Delsarte–Yudin and Cohn–Woo three-point bounds for 8 particles on the sphere S⁴ with the softened repulsion 1/(r² + 2)²

N = 8 classical particles lie on the unit sphere in ℝ⁵, and r is the chord between two. The energy E sums 1/(r² + 2)² over all 28 pairs, and E₀ is its minimum.

Bounds are rounded outwards (lower ones down, upper ones up). The percentages that pairs and triples leave or close come from the printed bounds.

With t = x·y = 1 − r²/2, a pair has f(t) = 1/(4 − 2t)². The zonal polynomials of S⁴ are P₁ = t, P₂ = (5t² − 1)/4, P₃ = (7t³ − 3t)/4, P₄ = (21t⁴ − 14t² + 1)/8, … By the addition theorem, each structure factor S_k = 1 + (1/4) Σ_pairs P_k(t) is a sum of squares. For h = Σ c_k P_k,
E = 32 c₀ − 4 h(1) + Σ_pairs (f − h) + 4 Σ_(k≥1) c_k S_k,
so E₀ ≥ 32 c₀ − 4 h(1) if h ≤ f and c₁, c₂, … ≥ 0.

Where should h touch f? The uniform moments are ⟨t^j⟩ = 0, 1/5, 0, … If S₁ to S_m vanished, a particle's 7 partners would have Σ t^j = 8⟨t^j⟩ − 1 = −1, 3/5, −1, … up to j = m. Rule m, the Gauss or Radau quadrature for these sums, puts w partners at each root t of a polynomial. As f's derivatives are nonnegative, its Hermite interpolant there is an h ≤ f. Each has c_k ≥ 0, and proves E₀ ≥ 4 Σ w f. The last column is the rule's own 1 + Σ w P_(m+1)(t), which no real configuration can make negative. All entries are calculated from the unrounded t and w.
m | polynomial | t (w) | f(t) | lower bound | S_(m+1)
1 | 7t + 1 | −1/7 (7) | 0.05444 | 1.5244 | −0.57
2 | (t + 1)(15t + 1) | −1 (0.57), −1/15 (6.43) | 0.02778, 0.05853 | 1.5686 | 0.75
At m = 3, 5t² + 10t + 1 has a root outside (−1, 1). Rule 2 has S₄ = 2.3, S₅ = 0.17, S₆ = 1.1, S₇ = 0.65, S₈ = 1.9, and nothing negative up to k = 14, so by duality those degrees add nothing.

For an explicit h of degree 2, round the nodes to −1, −0.1, −0.1 (doubled where h is tangent). Calculated unrounded and shown to 5 decimals, f's divided differences are
order 0: 0.02778, 0.05669, 0.05669
order 1: 0.03212, 0.05399
order 2: 0.0243
h = 0.02778 + 0.03212(t + 1) + 0.0243(t + 1)(t + 0.1)
= 0.06233 + 0.05885t + 0.0243t²
= 0.06719 + 0.05885 P₁ + 0.01944 P₂.
Here f − h = (t + 1)(t + 0.1)² f⁽³⁾(ξ)/6 ≥ 0, h(1) = 0.14548 and E₀ ≥ 1.568.

Could real particles follow rule 2? Call its shells A, B. The polynomials ℓ_a = Σ ℓ_ak P_k that are 1 on shell a and 0 on the others are −0.0714 − 1.0714 P₁, 1.0714 + 1.0714 P₁. Sums of their products would be uniform averages, so a pair in shell c, at t, would carry 8 Σ ℓ_ak ℓ_bk P_k(t)/n_k − ℓ_a(1)δ_bc − ℓ_b(1)δ_ac triangles with the other sides a and b, where n_k = 1, 5 counts harmonics. The table uses the unrounded t and ℓ.
ab on c | Gram determinant | count
AA on A | −4 | 0.49
AB on A | −1.138 | −0.918
BB on A | −0.018 | 7.347
AA on B | −1.138 | −0.082
AB on B | −0.018 | 0.653
BB on B | 0.986 | 4.776
The count is negative for AB on A and AA on B. The count is positive, although a negative determinant forbids the triangle, for AA on A, BB on A and AB on B.

For three distinct particles x, y, z let u = x·y, v = x·z, p = y·z − uv and q = (1 − u²)(1 − v²). The zonal polynomials of the azimuths about x become Q₀ = 1, Q₁ = p, Q₂ = (4p² − q)/3, Q₃ = 2p³ − pq, Q₄ = (16p⁴ − 12p²q + q²)/5, Q₅ = (16p⁵ − 16p³q + 3pq²)/3, … Averaged over triples, M_k[i, j] = 6⟨u^i v^j Q_k⟩ + ⟨u^(i+j) (1 − u²)^k⟩ is positive semidefinite, by the same addition theorem, and the Gram determinant requires q ≥ p². A semidefinite program adds this up to total degree D, and interval arithmetic verifies its bound.
D | moments | nearest shells t (w) with w > 0.06, uncertified | lower bound | seconds
4 | 10 | −1 (0.6), −0.18 (2), −0.02 (4.4) | 1.57352 | 0.2
6 | 22 | −0.87 (0.8), −0.14 (2.3), −0.0001 (3.9) | 1.57631 | 0.6
8 | 40 | −1 (0.4), −0.41 (1.6), 0 (5.1) | 1.57854 | 0.8
10 | 66 | −1 (0.4), −0.41 (1.6), 0 (5.1) | no gain | 1.5
12 | 101 | −1 (0.4), −0.41 (1.6), 0 (5.1) | no gain | 3.0

The best of 1000 numerical descents has, numerically, 2 kinds of site (6 + 2). Its pairs lie at t = −1 (×1), −1/2 (×6), 0 (×21), where f = 0.02778, 0.04000, 0.06250. Its verified energy gives 1.57854 ≤ E₀ ≤ 1.58028. Random positions average 2.0709, so the correlation energy (the amount that the upper bound saves) is 0.4906. Pairs alone leave 2.4% of the correlation energy. Triples close 42.1% of that at D = 4, 66.0% at D = 6, 85.1% at D = 8, 85.1% at D = 10 and 85.1% at D = 12, leaving 0.35%.

At D = 6 the gain over pairs (uncertified) falls to 18% without M₁ and 27% without M₂. It stays above 95% without any one of q ≥ p², M₀ and M₃. At D = 8, S₁ to S₄ are 0, 0.028, 0.94, 1.8 in the relaxed optimum (where 0 means under 10⁻⁴) and 0, 0.031, 0.98, 1.7 in the trial. On the trial, the certificate's slack comes from M₂ (95%) and smaller terms (5%). No pair's slack can exceed the gap, so interval bounds on it show that a ground state has every r in [0, 0.14] or [1.14, 2].